A parabolic quantum dot with Dresselhaus coupling in a magnetic field

An electron in the continuum plane has H = ½π² + 4.5r² + (1/3)(σ_xπ_x − σ_yπ_y) − 0.1σ_z, with π = p + 1.25(−y, x) for a field B = 2.5, Pauli matrices σ and ħ = m = e = 1. Enclose E, the lowest level with J = L_z − σ_z/2 = −5/2.

Bounds, including intermediate ones, are rounded outwards (lower ones down, upper ones up). Relative gaps and percentages come from the printed numbers.

The Fock–Darwin frequencies are Ω = √(9 + 1.5625) = 3.25 and Ω ± B/2 = 4.5 and 2. With n₊ and n₋ circular quanta, L_z = n₊ − n₋ and the energy is 3.25 + 4.5n₊ + 2n₋ − 0.1σ_z. The coupling raises n₊ while turning ↓ to ↑, with the squared element (1/3·4.5)²(n₊ + 1)/3.25 = (9/13)(n₊ + 1), and raises n₋ while turning ↑ to ↓, with (16/117)(n₋ + 1). The sector is a chain with energies aᵢ and bonds bᵢ from i to i + 1:
i | n₊, n₋, spin | aᵢ | bᵢ²
0 | 0, 2, ↑ | 7.15 | 16/39
1 | 0, 3, ↓ | 9.35 | 9/13
2 | 1, 3, ↑ | 13.65 | 64/117
3 | 1, 4, ↓ | 15.85 | 18/13
4 | 2, 4, ↑ | 20.15 | 80/117
5 | 2, 5, ↓ | 22.35 | 27/13
6 | 3, 5, ↑ | 26.65 | 32/39

Read as a gauge field, the coupling costs 1/9, and the diamagnetic inequality gives H ≥ 3 − 1/9 − 0.1 = 251/90. Completing a square on each mode instead leaves 3.25 + 0.1 − 2/13 for ↓ and 3.25 − 0.1 − 8/117 for ↑, so H ≥ 7211/2340.

Cutting the chain gives upper bounds. For lower bounds, Cauchy–Schwarz trades each bond b of the tail for shifts −w and −b²/w of its two sites. If the tail then stays above ε, there are at most as many levels below ε as negative pivots dᵢ = aᵢ − ε − bᵢ²/dᵢ₊₁.

Keep 3 sites, with w alternating between 0.063 and 0.11 from b₂ on. Site 3 becomes 15.85 − 0.11 − (64/117)/0.063 ≥ 7.057324, and site 4 becomes 20.15 − 0.063 − (18/13)/0.11 ≥ 7.499587. Every two sites these rise by 4.3 and 0.21. At ε = 6.969719:
  d₂ = 6.680281 − 0.063 ≈ 6.61728
  d₁ = 2.380281 − (9/13)/6.61728 ≈ 2.2756598
  d₀ = 0.180281 − (16/39)/2.2756598 ≈ 0.00000080
With no negative pivots, E ≥ 6.969719. The plain cut at ε = 6.969793 has
  d₂ = 6.680207
  d₁ = 2.380207 − (9/13)/6.6802 ≈ 2.276571
  d₀ = 0.180207 − (16/39)/2.276571 ≈ −0.0000010
With one negative pivot, E ≤ 6.969793.

Keep 5 sites, with w alternating between 0.045 and 0.11 from b₄ on. Site 5 becomes 22.35 − 0.11 − (80/117)/0.045 ≥ 7.0453181386, and site 6 becomes 26.65 − 0.045 − (27/13)/0.11 ≥ 7.7238811188. Every two sites these rise by 3.5 and 0.21. At ε = 6.9697205071:
  d₄ = 13.1802794929 − 0.045 ≈ 13.1352795
  d₃ = 8.8802794929 − (18/13)/13.1352795 ≈ 8.77486755
  d₂ = 6.6802794929 − (64/117)/8.77486755 ≈ 6.6179413956
  d₁ = 2.3802794929 − (9/13)/6.6179413956 ≈ 2.275668761114
  d₀ = 0.1802794929 − (16/39)/2.275668761114 ≈ 0.0000000000025
With no negative pivots, E ≥ 6.9697205071. The plain cut at ε = 6.9697205101 has
  d₄ = 13.1802794899
  d₃ = 8.8802794899 − (18/13)/13.1802795 ≈ 8.77522744
  d₂ = 6.6802794899 − (64/117)/8.77522744 ≈ 6.6179439492
  d₁ = 2.3802794899 − (9/13)/6.6179439492 ≈ 2.27566879848
  d₀ = 0.1802794899 − (16/39)/2.27566879848 ≈ −0.000000000037
With one negative pivot, E ≤ 6.9697205101.

In exact arithmetic, with gaps relative to the oscillator energy 3.25:
sites | first w | lower | upper | relative gap | seconds
1 | 0.19 | 6.95 | 7.16 | 0.065 | 0.03
2 | 0.11 | 6.9693 | 6.9772 | 0.0024 | 0.04
3 | 0.063 | 6.969719 | 6.969793 | 2.3e-5 | 0.04
4 | 0.11 | 6.96972046 | 6.96972137 | 2.8e-7 | 0.04
5 | 0.045 | 6.9697205071 | 6.9697205101 | 9.2e-10 | 0.04

The eigenstate's weights on sites 0 to 4 are about 0.92551, 0.07332, 0.00116, 8.2e-6 and 6.6e-8 (uncertified). They give ⟨σ_z⟩ ≈ 0.853. Second-order perturbation theory from site 0 gives 7.15 − (16/39)/2.2 ≈ 6.96352, which is below the best lower bound by 0.19% of 3.25.

The lowest level at six values of J:
J | without the coupling | lower | upper
3/2 | 7.85 | 7.54778 | 7.54779
1/2 | 3.35 | 3.19390 | 3.19391
−1/2 | 3.15 | 3.08661 | 3.08662
−3/2 | 5.15 | 5.02669 | 5.02670
−5/2 | 7.15 | 6.96972 | 6.96973
−7/2 | 9.15 | 8.91530 | 8.91531
Of these, J = −1/2 is the lowest. Any other J has n₊ ≥ 2 or n₋ ≥ 4, so its quanta carry at least 8. Completing squares with a share 0.15 of that energy absorbs the coupling, and leaves at least 3.25 + 0.85·8 + min(0.1 − (2/13)/0.15, −0.1 − (8/117)/0.15) ≥ 9.124, so J = −1/2 is the ground state.